Interpolating in the repulsion: masses 1.1, 1 and ∞ and charges −1, −1 and 1.05

In the 3D continuum (ħ = 1), three particles with masses 1.1, 1 and ∞ and charges −1, −1 and 1.05 have
H = 5p₁²/11 + p₂²/2 + 1/r₁₂ − 1.05/r₁₃ − 1.05/r₂₃.
E is the bottom of the spectrum, with particle 3 fixed.

Final and intermediate bounds are rounded outwards (lower ones down, upper ones up), with their coefficients rounded in the safe direction. Gaps come from the printed bounds.

1. Bazley's bound. Without 1/r₁₂ the ground state is exp(−1.155r₁₃ − 1.05r₂₃), at −0.606375 − 0.55125 = −1.157625, and the next level is 0.4134375 higher. That alone gives E ≥ −1.1577. The bare ground state has ⟨r₁₂⟩ = 3/2.31 + 3/2.1 − (3·1.155² + 7·1.155·1.05 + 3·1.05²)/(2·2.205³) ≤ 1.991, so by Cauchy–Schwarz 1/r₁₂ is at least 1/1.991 times its projector. That lifts this one state and leaves the next level where it is.
E ≥ −1.157625 + min(1/1.991, 0.4134375) ≥ −0.7442. Let E(c) be the energy with c/r₁₂ as the repulsion. The same value −0.7441875 already bounds E(0.824), since 0.4134375·1.991 ≤ 0.824, so the rest of the repulsion has gone unused.

2. A coupling at which nothing binds. Below the threshold, the deeper atom's energy, E(c) would be an eigenvalue (HVZ theorem), with an eigenfunction ψ. Following Lieb, take the inner product of its equation with r₁₃ψ. The p₁² term is positive by Hardy's inequality, particle 2's atom minus E(c) is positive, and particle 1's attraction gives minus its coupling. Adding the same for r₂₃ψ, c⟨(r₁₃ + r₂₃)/r₁₂⟩ is less than the sum of the attractive couplings, and it is at least c by the triangle inequality. At c = 1.05 + 1.05 = 2.1 no eigenvalue can lie below the threshold, so E(2.1) = −0.606375.

3. Chords. E(c) is an infimum of linear functions, so it lies above its chords. More is true: after the best dilation a state has √(−⟨H⟩) = (net attraction)/(2√(kinetic energy)), which is linear in c, so their supremum √(−E) is convex and lies below its chords.
On the chord from c = 0 to 2.1, E = E(1) gives the far end the weight 1/2.1 = 10/21:
E ≥ −(11/21)·1.157625 − (10/21)·0.606375 ≥ −0.8952,
E ≥ −((11/21)·√1.157625 + (10/21)·√0.606375)² ≥ −0.8731.
On the chord from c = 0.824 to 2.1, E = E(1) gives the far end the weight (1 − 0.824)/(2.1 − 0.824) = 4/29:
E ≥ −(25/29)·0.7441875 − (4/29)·0.606375 ≥ −0.7252,
E ≥ −((25/29)·√0.7441875 + (4/29)·√0.606375)² ≥ −0.7244.

4. A trial state. Any state's mean energy bounds E from above. Put r₁₂ = x + y, r₁₃ = x + z, r₂₃ = y + z, with volume r₁₂r₁₃r₂₃ dx dy dz. For the weight exp(−αx − βy − γz), let Π = αβγ. In units of 1/Π³, the overlap (the integral of 1) is 2(α + β + γ)(αβ + αγ + βγ) − 4Π, and the integral of 1/r₁₂ is 2α²β² + (α + β + γ)Π. By parts, ψ = e^(−F) has ⟨p²⟩ = ⟨∇²F⟩/2. Between two exponentials with exponents a, b and a′, b′ at a particle, its p² gives (a + b)(a′ + b′) − (ab′ + a′b)(1 − cos θ), with θ the angle there, and the integral of 1 − cos θ₁ is 4α²(β + γ). Take ψ = φ + 0.9χ, with φ = exp(r₁₂ − 10r₁₃ − 4r₂₃) and χ = exp(2r₁₂ − 6r₁₃ − 10r₂₃).
φ² has (α, β, γ) = (18, 6, 28), Π = 3024 and overlap 2·52·780 − 4·3024 = 69024. 1/r₁₂ gives 2·108² + 157248 = 180576, 1/r₁₃ gives 2·504² + 157248 = 665280 and 1/r₂₃ gives 2·168² + 157248 = 213696.
Then p₁² gives −180576 + 10·665280 = 6472224 and p₂² gives −180576 + 4·213696 = 674208. The kinetic energy is (5/11)·6472224 + (1/2)·674208 = 3279024 and the net attraction is −180576 + 1.05·665280 + 1.05·213696 = 742348.8.
φχ has (α, β, γ) = (13, 11, 30), Π = 4290 and overlap 2·54·863 − 4·4290 = 76044. 1/r₁₂ gives 2·143² + 231660 = 272558, 1/r₁₃ gives 2·390² + 231660 = 535860 and 1/r₂₃ gives 2·330² + 231660 = 449460. The three 1 − cos θ give 27716, 20812 and 86400.
Then p₁² gives 36·76044 + 26·27716 = 3458200 and p₂² gives 24·76044 + 18·20812 = 2199672. The kinetic energy is (5/11)·3458200 + (1/2)·2199672 = 29389196/11 and the net attraction is −272558 + 1.05·535860 + 1.05·449460 = 762028.
χ² has (α, β, γ) = (8, 16, 32), Π = 4096 and overlap 2·56·896 − 4·4096 = 83968. 1/r₁₂ gives 2·128² + 229376 = 262144, 1/r₁₃ gives 2·256² + 229376 = 360448 and 1/r₂₃ gives 2·512² + 229376 = 753664.
Then p₁² gives −2·262144 + 6·360448 = 1638400 and p₂² gives −2·262144 + 10·753664 = 7012352. The kinetic energy is (5/11)·1638400 + (1/2)·7012352 = 46759936/11 and the net attraction is −262144 + 1.05·360448 + 1.05·753664 = 907673.6.
Relative to φ², the other two have the weights 1.8·(504/715)³ ≈ 0.6304432 and 0.81·(189/256)³ ≈ 0.3259497. The sums are about 144335 for the norm, 6348990 for the kinetic energy and 1518620 for the attraction.
Multiplying the exponents by λ gives ⟨H⟩ ≤ 43.988λ² − 10.521λ. At λ ≈ 0.1196, E ≤ −10.521²/(4·43.988) ≤ −0.6291.

Result: −0.7244 ≤ E ≤ −0.6291. Relative to the threshold's magnitude, 0.606375, the gaps are 87.2% (no repulsion), 19.0% (Bazley), 43.9% (chord from 0), 40.2% (its square-root form), 15.8% (chord from 0.824) and 15.7% (square-root chord from 0.824). A large basis gives −0.6332 (uncertified), 0.0912 above the lower bound and 0.0041 below the upper. The last particle's binding energy is between 0.0227 and 0.1181.